Coupled CH₃ tops in dimethyl peroxide

In dimethyl peroxide (SMILES COOC), with the dihedral C–O–O–C near 180°, top 1 is a CH₃ on O and top 2 a CH₃ on O. Let φᵢ be top i's angle from the potential's minimum, right-handed about the bond that points out to it. With pᵢ = −i∂/∂φᵢ, yᵢ = 1 − cos 3φᵢ and sᵢ = sin 3φᵢ, the model on the torus is, in cm⁻¹,

H = 6.51p₁² + 6.51p₂² − 2.68p₁p₂ + 542y₁ + 542y₂ + 12y₁y₂ − 36s₁s₂.

The potential was fitted to MP2/def2-TZVP energies of relaxed structures (rms error 10 cm⁻¹), and the kinetic terms come from the moments of inertia; the rounded numbers define H. Each pᵢ is conserved modulo 3. Let E(σ₁,σ₂) be the lowest level with pᵢ ≡ σᵢ, and bound E(0,0), E(1,0), E(1,1) and E(1,−1) well enough to order them. All claims are about this model, not about experiment.

Bounds, including derived ones and the separated tops' levels, are rounded outwards (lower ones down, upper ones up), unless marked ≈. The percentage comes from the printed numbers.

First separate the tops, using −2.68p₁p₂ ≥ −1.34(p₁² + p₂²), 12y₁y₂ ≥ 0 and −36s₁s₂ ≥ −18(s₁² + s₂²). Then H ≥ h₁ + h₂, with h₁ = 5.17p₁² + 542y₁ − 18s₁² and h₂ the same for top 2. Plane waves with a bounded tail give their two lowest levels from below: h₁ has 106.087 and 313.033 for σ = 0, and 106.087 and 313.032 for σ = ±1. The sum of the two tops' lowest levels bounds a sector's lowest level. The smaller sum with one top excited, β, bounds its next level.

sector | separable bound | β
(0,0) | 212.174 | 419.12
(1,0) | 212.174 | 419.119
(1,1) | 212.174 | 419.119
(1,−1) | 212.174 | 419.119

Against the upper bound E(0,0) ≤ 243.965620 found below, this is 31.8 too low (13% of E(0,0), in 300 ms), whereas the product state closest to the last Ritz vector below gives E(0,0) ≤ 244.64, 0.67 higher. Switching on one coupling at a time (uncertified), −2.68p₁p₂ moves the level by −1.3 and leaves a slack of 25; 12y₁y₂ moves the level by 0.16 and leaves a slack of 0.16; −36s₁s₂ moves the level by −0.10 and leaves a slack of 7.0.

In waves with pᵢ = σᵢ + 3kᵢ, the diagonal is the kinetic energy plus 1096, and the elements for a step in (p₁, p₂) are −277 for ±(3, 0), −277 for ±(0, 3), 12 for ±(3, 3) and −6 for ±(3, −3). Keep |kᵢ| ≤ M. The Ritz vector's mean and variance, evaluated exactly, go into Temple's inequality with β. In the table it first beats the separable bound at M = 3, where it is 245.076 − 1348.2/(419.12 − 245.076) ≈ 237.33 for E(0,0). Differences between sectors are taken before the levels' bounds are rounded.

M | E(0,0) | E(1,0) − E(0,0) | E(1,1) − E(1,−1) | time
1 | [−1183, 375] | [−1750, 1563] | [−1922, 2099] | 7 ms
2 | [179, 261] | [−85, 84] | [−92, 93] | 10 ms
3 | [237.3, 245.1] | [−9, 9] | [−11, 11] | 20 ms
4 | [243.63, 244.01] | [−0.47, 0.38] | [−0.7, 0.7] | 40 ms
5 | [243.9579, 243.9663] | [−0.013, 0.009] | [−0.017, 0.017] | 60 ms
6 | [243.96552, 243.96563] | [−0.00011, 0.00017] | [−0.00025, 0.00025] | 80 ms
7 | [243.965618, 243.965620] | [5.96×10⁻⁵, 6.18×10⁻⁵] | [−2.1×10⁻⁶, 2.1×10⁻⁶] | 100 ms
8 | [243.965619, 243.965620] | [6.1002×10⁻⁵, 6.1013×10⁻⁵] | [−1.1×10⁻⁸, 1.1×10⁻⁸] | 200 ms
9 | [243.965619, 243.965620] | [6.1009×10⁻⁵, 6.1010×10⁻⁵] | [−4.13×10⁻¹⁰, −3.43×10⁻¹⁰] | 200 ms
10 | [243.965619, 243.965620] | [6.1009×10⁻⁵, 6.1010×10⁻⁵] | [−3.7852×10⁻¹⁰, −3.7836×10⁻¹⁰] | 300 ms
11 | [243.965619, 243.965620] | [6.1009×10⁻⁵, 6.1010×10⁻⁵] | [−3.7845×10⁻¹⁰, −3.7844×10⁻¹⁰] | 400 ms

The sign of E(1,0) − E(0,0) is fixed at M = 7 and the sign of E(1,1) − E(1,−1) is fixed at M = 9. The last row's bounds also put E(1,1) − E(1,0) in [6.1008×10⁻⁵, 6.1009×10⁻⁵], so the order in dimethyl peroxide is E(0,0) < E(1,0) < E(1,1) < E(1,−1). The splitting E(1,0) − E(0,0) is 1.8290 to 1.8291 MHz. For independent tops the splittings would add; here the mean of E(1,±1) departs from that by an amount in [−4.47×10⁻¹⁰, −4.46×10⁻¹⁰]. Alone, and uncertified, −2.68p₁p₂ would make E(1,1) − E(1,−1) equal to −4.8×10⁻¹⁰, and −36s₁s₂ to 6.4×10⁻¹⁴.

Gaps and ratios use the printed bounds unless stated. Intermediate decimals and uncertified values are each rounded from full precision. The conclusions use the row M = 11.